The Ising ferromagnet in a field on the bilayer kagome lattice, from its Lee–Yang zeros

The infinite bilayer kagome lattice has sites A to F in each cell (r₁,r₂). The bonds are A–B, A–C, A–C(−1,0), A–E, A–E(0,−1), B–D, B–D(−1,0), B–F, B–F(0,−1), C–D, C–E, C–E(1,−1), D–F, D–F(1,−1), E–F and their translates, where a bare letter means cell 0. Relative to all spins up, each bond of unlike spins has weight u = e^(−2βJ) = 3/5, and each down spin z = e^(−2βh) = 2/3. Bound p = lim (ln Z)/N per site.

Bounds are rounded outwards (lower ones down, upper ones up), and the table's gaps come from the printed numbers.

By Lee and Yang all zeros lie at z = e^(iθ), so p is the mean of g(x) = ½ ln(1/9 + (2/3)x) over x = 2 − 2cos θ in [0, 4], and g's derivatives alternate in sign. The cluster expansion p = Σ bₖzᵏ gives cₖ = ⟨cos kθ⟩ = −k bₖ, and then ⟨x⟩ = 2 − 2c₁, ⟨x²⟩ = 6 − 8c₁ + 2c₂, and so on.

A cell has six sites of coordination 5, 15 bonds, four triangles and six four-rings. Expanding the density of down spins on Weitz's tree of self-avoiding walks gives:
b₁ = u⁵, so c₁ = −243/3125
b₂ = (5/2)u⁸ − 3u¹⁰, so c₂ ≈ −0.04770
b₃ = (2/3)u⁹ + 8u¹¹ − 23u¹³ + (44/3)u¹⁵, so c₃ ≈ −0.03780
b₄ = 7u¹² + 18u¹⁴ − (549/4)u¹⁶ + 200u¹⁸ − 88u²⁰, so c₄ ≈ −0.03087
b₅ = 3u¹³ + 44u¹⁵ − 46u¹⁷ − 632u¹⁹ + 1792u²¹ − 1752u²³ + (2956/5)u²⁵, so c₅ ≈ −0.02732
b₆ = (1/3)u¹² + 42u¹⁶ + 163u¹⁸ − 931u²⁰ − 1615u²² + (24411/2)u²⁴ − 21168u²⁶ + 15572u²⁸ − 4269u³⁰, so c₆ ≈ −0.02506
The next cₖ are about −0.0228, −0.0213, −0.0198.

For k = 0, 1, …, the moments mₖ = ⟨xᵏ⟩ begin 1, 6736/3125, then about 6.52668, 21.8360, 76.5809, 276.050. The means of (4 − x)xᵏ begin 5764/3125, then about 2.09540, 4.27073, 10.7631, 30.2736. These means, and the rules and series below, use the unrounded cₖ.

A Gauss, Radau or Lobatto rule replaces the spectrum by a few weighted nodes with the same moments up to order K, fixing none, one or both ends of x's range as nodes. The others are the roots of a polynomial that is orthogonal under the weight which vanishes at those ends. The rule integrates a Hermite interpolant of g, whose remainder has one sign, so rules with a node at 0 give lower bounds and the others upper bounds.
K = 1: Lobatto gives 0.4611 g(0) + 0.5389 g(4) ≈ −0.507 + 0.275, so p ≥ −0.232.
   Gauss gives g(2.156), so p ≤ 0.219.
K = 2: Radau gives 0.2881 g(0) + 0.7119 g(3.028) ≈ −0.317 + 0.269, so p ≥ −0.048.
   Radau gives 0.6440 g(1.136) + 0.3560 g(4) ≈ −0.045 + 0.182, so p ≤ 0.137.
K = 3: Lobatto gives 0.2041 g(0) + 0.5240 g(2.038) + 0.2719 g(4) ≈ −0.2242 + 0.1009 + 0.1389, so p ≥ 0.015.
   Gauss, from the roots of x² − 4.13080x + 2.37733, gives 0.4672 g(0.6912) + 0.5328 g(3.440) ≈ −0.1305 + 0.2337, so p ≤ 0.104.
K = 4: Radau, from the roots of x² − 5.0455x + 5.1469, gives 0.1550 g(0) + 0.4117 g(1.419) + 0.4333 g(3.626) ≈ −0.170 + 0.011 + 0.201, so p ≥ 0.042.
   Radau, from the roots of x² − 3.12724x + 1.23726, gives 0.3624 g(0.4647) + 0.42126 g(2.663) + 0.21638 g(4) ≈ −0.157 + 0.134 + 0.111, so p ≤ 0.088.

Gaps are relative to the last row's midpoint, p ≈ 0.0690.
K | p ≥ | p ≤ | gap/p
5 | 0.054 | 0.080 | 38%
6 | 0.061 | 0.075 | 20%
7 | 0.0646 | 0.0726 | 12%
8 | 0.0665 | 0.0712 | 6.8%
9 | 0.0676 | 0.0704 | 4.1%
These rules and 9 exact moments took 1 s. Up to K = 2 the lower rules don't beat the trivial p ≥ 0. The cluster expansion begins with about 0.05184 + 0.01060 + 0.003733 + 0.001525 ≈ 0.06770. Over a range of z, until the bounds grow wide, K = 8 gives:
z | p ≥ | p ≤
1/10 | 0.008027 | 0.008028
1/4 | 0.021163 | 0.021165
1/2 | 0.04697 | 0.04736
2/3 | 0.0665 | 0.0712
3/4 | 0.074 | 0.088

The magnetization is M = ⟨(5/9)/(1/9 + (2/3)x)⟩. That function's derivatives have the opposite signs, so the K = 9 rules swap sides and give 0.778 ≤ M ≤ 0.833. Using only |cₖ| ≤ 1 beyond order 9 would leave a gap of 0.0090 in p, 3.2 times the one in the row K = 9.